The magnetization curve of the spin-(2, 1) Heisenberg sawtooth chain

Each cell n ∈ ℤ has spins aₙ and bₙ of lengths 2 and 1 (ħ = 1), and

H = H₀ − h Sᶻ_total, with H₀ = Σₙ [aₙ·bₙ + bₙ·aₙ₊₁ + 0.5 aₙ·aₙ₊₁].

Bound M, the ground state's Sᶻ per cell, for h ≥ 0.

Bounds on energies, M and h are rounded outwards (lower ones down, upper ones up). Widths come from the printed bounds.

Let e(h) be the ground-state energy per cell. At h = 3, the translates of

K = 0.75 a₁·b₁ + 0.25 a₂·b₂ + b₁·a₂ + 0.5 a₁·a₂ − 1.25 aᶻ₁ − 1.75 aᶻ₂ − 2.75 bᶻ₁ − 0.25 bᶻ₂

add up to H. The lowest sectors of K begin at −6.279 for total Sᶻ = 0 (37 states), −6.376 for 1 (34), −6.565 for 2 (27) and −6.5691 for 3 (18). So e(3) ≥ −6.570.

Below, L ≤ e comes in the same way from clusters of up to five spins, with the best added operator that cancels between translates. These are separate certificates, which are not printed, and L(3) = −6.241 improves on the bound from K. A matrix-product state with ⟨H₀⟩ ≤ ε and magnetization m (both rounded safely) gives e ≤ U = ε − hm, rounded up. Reversing all spins shows that M ≥ 0 for h > 0. A ground state at h is a trial state at h′, so (h′ − h)M ≤ U(h) − L(h′), and the best h′ on each side gives the last column. A cluster certificate proves M = 3 for h > 6.001.

h | ε | m | U | L | proved M
0 | −4.2063 | 0 | −4.2063 | −4.247 | within ±0.15
0.5 | −4.1341 | 0.1661 | −4.2171 | −4.277 | 0 to 0.50
1 | −3.8705 | 0.5248 | −4.3953 | −4.464 | 0.23 to 0.76
1.5 | −3.6229 | 0.7222 | −4.7062 | −4.773 | 0.48 to 0.99
2 | −3.1712 | 1 | −5.1712 | −5.198 | 0.79 to 1.05
2.5 | −3.1712 | 1 | −5.6712 | −5.695 | 0.94 to 1.14
3 | −2.596 | 1.1956 | −6.1828 | −6.241 | 0.98 to 1.47
3.5 | −1.9207 | 1.4055 | −6.8399 | −6.917 | 1.19 to 1.70
4 | −0.8589 | 1.6876 | −7.6093 | −7.689 | 1.38 to 1.95
4.5 | 0.4696 | 2 | −8.5304 | −8.58 | 1.68 to 2.20
5 | 1.7937 | 2.2724 | −9.5683 | −9.627 | 1.97 to 2.44
5.5 | 2.7796 | 2.46 | −10.7504 | −10.789 | 2.24 to 2.50
6 | 5.99999 | 2.99999 | −11.99995 | −12.00001 | 2.42 to 3
6.5 | 6 | 3 | −13.5 | −13.5 | 3

The trial states stay at m ≈ 1 (1/3 of saturation) from h = 2 to 2.5, but with U − L up to 0.0268 there, M is held only loosely. The trial state at h = 2 has, averaged over n, ⟨aᶻₙ⟩ = 1.555, ⟨bᶻₙ⟩ = −0.555, ⟨aₙ·bₙ⟩ = −2.306, ⟨bₙ·aₙ₊₁⟩ = −2.306 and ⟨aₙ·aₙ₊₁⟩ = 2.882.

At h = 2.5, the rows 2 and 3 give (−5.198 + 5.6712)/0.5 ≤ M ≤ (−5.6712 + 6.241)/0.5. That interval depends on the cluster (a run of sites in the order a₁, b₁, a₂, …) as follows. The row a₁…b₂ beats the −6.570 of K on the same cluster, because K has only simple weights and no other added operator.

best of up to three clusters of each length, by the sum of both L | L(2) | L(3) | M(2.5) | width, as a part of saturation | time
a₁b₁a₂ | −5.475 | −6.574 | 0.39 to 1.81 | 47% | 0.2 s
a₁…b₂ | −5.363 | −6.391 | 0.61 to 1.44 | 28% | 0.4 s
first table (up to 5 spins) | −5.198 | −6.241 | 0.94 to 1.14 | 6.7% | 5 s

The rounded table can't prove an exactly flat plateau, but it limits how wide one can be. A state of magnetization M has ⟨H₀⟩ ≥ L + hM for every row of the first table. To be a ground state it must lie at or below every trial energy, which is possible only between the fields listed here for chosen values of M.

M | ⟨H₀⟩ ≥ | lowest h | highest h
0 | −4.247 | 0 | (−4.1341 + 4.247)/0.1661 ≤ 0.68
1 | −3.195 | (−3.195 + 3.6229)/(1 − 0.7222) ≥ 1.54 | (−2.596 + 3.195)/(1.1956 − 1) ≤ 3.07
2 | 0.42 | (0.42 + 0.8589)/(2 − 1.6876) ≥ 4.09 | (1.7937 − 0.42)/(2.2724 − 2) ≤ 5.05